Testing the correlations of five spins 3/2

Let Cᵢⱼ = 4⟨Sᵢ·Sⱼ⟩, with ħ = 1. Does any state have these values?
  (a) C₁₂ = −9.6, C₁₃ = 8.1, C₁₄ = −2.7, C₁₅ = 2.7, C₂₃ = −8.1, C₂₄ = 2.7, C₂₅ = −2.7, C₃₄ = −4.2, C₃₅ = 2.7, C₄₅ = −11.7
  (b) C₁₂ = −8.4, C₁₃ = −2.1, C₁₄ = 2.3, C₁₅ = −2.8, C₂₃ = −7.9, C₂₄ = −9.3, C₂₅ = −0.2, C₃₄ = 0.8, C₃₅ = −5.3, C₄₅ = −8.4
  (c) C₁₂ = −0.8, C₁₃ = −14.2, C₁₄ = −6.7, C₁₅ = −1.8, C₂₃ = −1.7, C₂₄ = −6.7, C₂₅ = −7.8, C₃₄ = 0.2, C₃₅ = −2.7, C₄₅ = −5.7

(a) Each lies in a pair's range, [−15, 9]. The total spin S of a group fixes Σ Sᵢ·Sⱼ over its pairs at [S(S+1) − Σ s(s+1)]/2, and two groups with largest spins a ≥ b have a scalar product of at least −b(a + 1). So sums of C have floors, which the tables test on each group of sites.

For three sites, the sum over all pairs is at least 4·(3/4 − 3·(15/4))/2, at S = 1/2. The sum from each site in turn to the rest, such as C₁₂ + C₁₃, is at least 4·(−3/2)·4.
sites | all pairs ≥ −21 | each site with the rest ≥ −24
1 2 3 | −9.6 | −1.5, −17.7, 0
1 2 4 | −9.6 | −12.3, −6.9, 0
1 2 5 | −9.6 | −6.9, −12.3, 0
1 3 4 | 1.2 | 5.4, 3.9, −6.9
1 3 5 | 13.5 | 10.8, 10.8, 5.4
1 4 5 | −11.7 | 0, −14.4, −9
2 3 4 | −9.6 | −5.4, −12.3, −1.5
2 3 5 | −8.1 | −10.8, −5.4, 0
2 4 5 | −11.7 | 0, −9, −14.4
3 4 5 | −13.2 | −1.5, −15.9, −9

For four sites, the sum over all pairs is at least 4·(0 − 4·(15/4))/2, at S = 0. The sum from each site in turn to the rest, such as C₁₂ + C₁₃ + C₁₄, is at least 4·(−3/2)·(11/2). The three ways of splitting them into two pairs give sums such as C₁₃ + C₁₄ + C₂₃ + C₂₄, of at least 4·(−3)·4.
sites | all pairs ≥ −30 | each site with the rest ≥ −33 | two against two ≥ −48
1 2 3 4 | −13.8 | −4.2, −15, −4.2, −4.2 | 0, −24.6, −3
1 2 3 5 | −6.9 | 1.2, −20.4, 2.7, 2.7 | 0, −12.3, −1.5
1 2 4 5 | −21.3 | −9.6, −9.6, −11.7, −11.7 | 0, −15.9, −26.7
1 3 4 5 | −5.1 | 8.1, 6.6, −18.6, −6.3 | −1.5, −5.1, −3.6
2 3 4 5 | −21.3 | −8.1, −9.6, −13.2, −11.7 | −1.5, −26.7, −14.4

For five sites, the sum over all pairs is at least 4·(3/4 − 5·(15/4))/2, at S = 1/2. The sum from each site in turn to the rest, such as C₁₂ + C₁₃ + C₁₄ + C₁₅, is at least 4·(−3/2)·7.
sites | all pairs ≥ −36 | each site with the rest ≥ −42
1 2 3 4 5 | −22.8 | −1.5, −17.7, −1.5, −15.9, −9

All pass, which alone proves nothing. They belong to the mixture of 60% (4,5)↑₁↓₂↑₃, 30% ↑₁↓₂↑₃↓₄↑₅ and 10% (1,2)(3,4)↑₅, where (i,j) is a singlet and an arrow a fully polarized spin.

(b) Each lies in a pair's range, [−15, 9].

sites | all pairs ≥ −21 | each site with the rest ≥ −24
1 2 3 | −18.4 | −10.5, −16.3, −10
1 2 4 | −15.4 | −6.1, −17.7, −7
1 2 5 | −11.4 | −11.2, −8.6, −3
1 3 4 | 1 | 0.2, −1.3, 3.1
1 3 5 | −10.2 | −4.9, −7.4, −8.1
1 4 5 | −8.9 | −0.5, −6.1, −11.2
2 3 4 | −16.4 | −17.2, −7.1, −8.5
2 3 5 | −13.4 | −8.1, −13.2, −5.5
2 4 5 | −17.9 | −9.5, −17.7, −8.6
3 4 5 | −12.9 | −4.5, −7.6, −13.7

sites | all pairs ≥ −30 | each site with the rest ≥ −33 | two against two ≥ −48
1 2 3 4 | −24.6 | −8.2, −25.6, −9.2, −6.2 | −17, −13.2, −19
1 2 3 5 | −26.7 | −13.3, −16.5, −15.3, −8.3 | −13, −24.4, −16
1 2 4 5 | −26.8 | −8.9, −17.9, −15.4, −11.4 | −10, −28.9, −14.7
1 3 4 5 | −15.5 | −2.6, −6.6, −5.3, −16.5 | −5, −12.5, −13.5
2 3 4 5 | −30.3 | −17.4, −12.4, −16.9, −13.9 | −14, −15.7, −30.9

So no state has them: C₂₃ + C₂₄ + C₂₅ + C₃₄ + C₃₅ + C₄₅ = −7.9 − 9.3 − 0.2 + 0.8 − 5.3 − 8.4 = −30.3 is 1.0% beyond its floor.

(c) Each lies in a pair's range, [−15, 9].

sites | all pairs ≥ −21 | each site with the rest ≥ −24
1 2 3 | −16.7 | −15, −2.5, −15.9
1 2 4 | −14.2 | −7.5, −7.5, −13.4
1 2 5 | −10.4 | −2.6, −8.6, −9.6
1 3 4 | −20.7 | −20.9, −14, −6.5
1 3 5 | −18.7 | −16, −16.9, −4.5
1 4 5 | −14.2 | −8.5, −12.4, −7.5
2 3 4 | −8.2 | −8.4, −1.5, −6.5
2 3 5 | −12.2 | −9.5, −4.4, −10.5
2 4 5 | −20.2 | −14.5, −12.4, −13.5
3 4 5 | −8.2 | −2.5, −5.5, −8.4

sites | all pairs ≥ −30 | each site with the rest ≥ −33 | two against two ≥ −48
1 2 3 4 | −29.9 | −21.7, −9.2, −15.7, −13.2 | −29.3, −9, −21.5
1 2 3 5 | −29 | −16.8, −10.3, −18.6, −12.3 | −25.5, −7, −25.5
1 2 4 5 | −29.5 | −9.3, −15.3, −19.1, −15.3 | −23, −15, −21
1 3 4 5 | −30.9 | −22.7, −16.7, −12.2, −10.2 | −11, −21.5, −29.3
2 3 4 5 | −24.4 | −16.2, −4.2, −12.2, −16.2 | −17, −15, −16.8

So no state has them: C₁₃ + C₁₄ + C₁₅ + C₃₄ + C₃₅ + C₄₅ = −14.2 − 6.7 − 1.8 + 0.2 − 2.7 − 5.7 = −30.9 is 3.0% beyond its floor.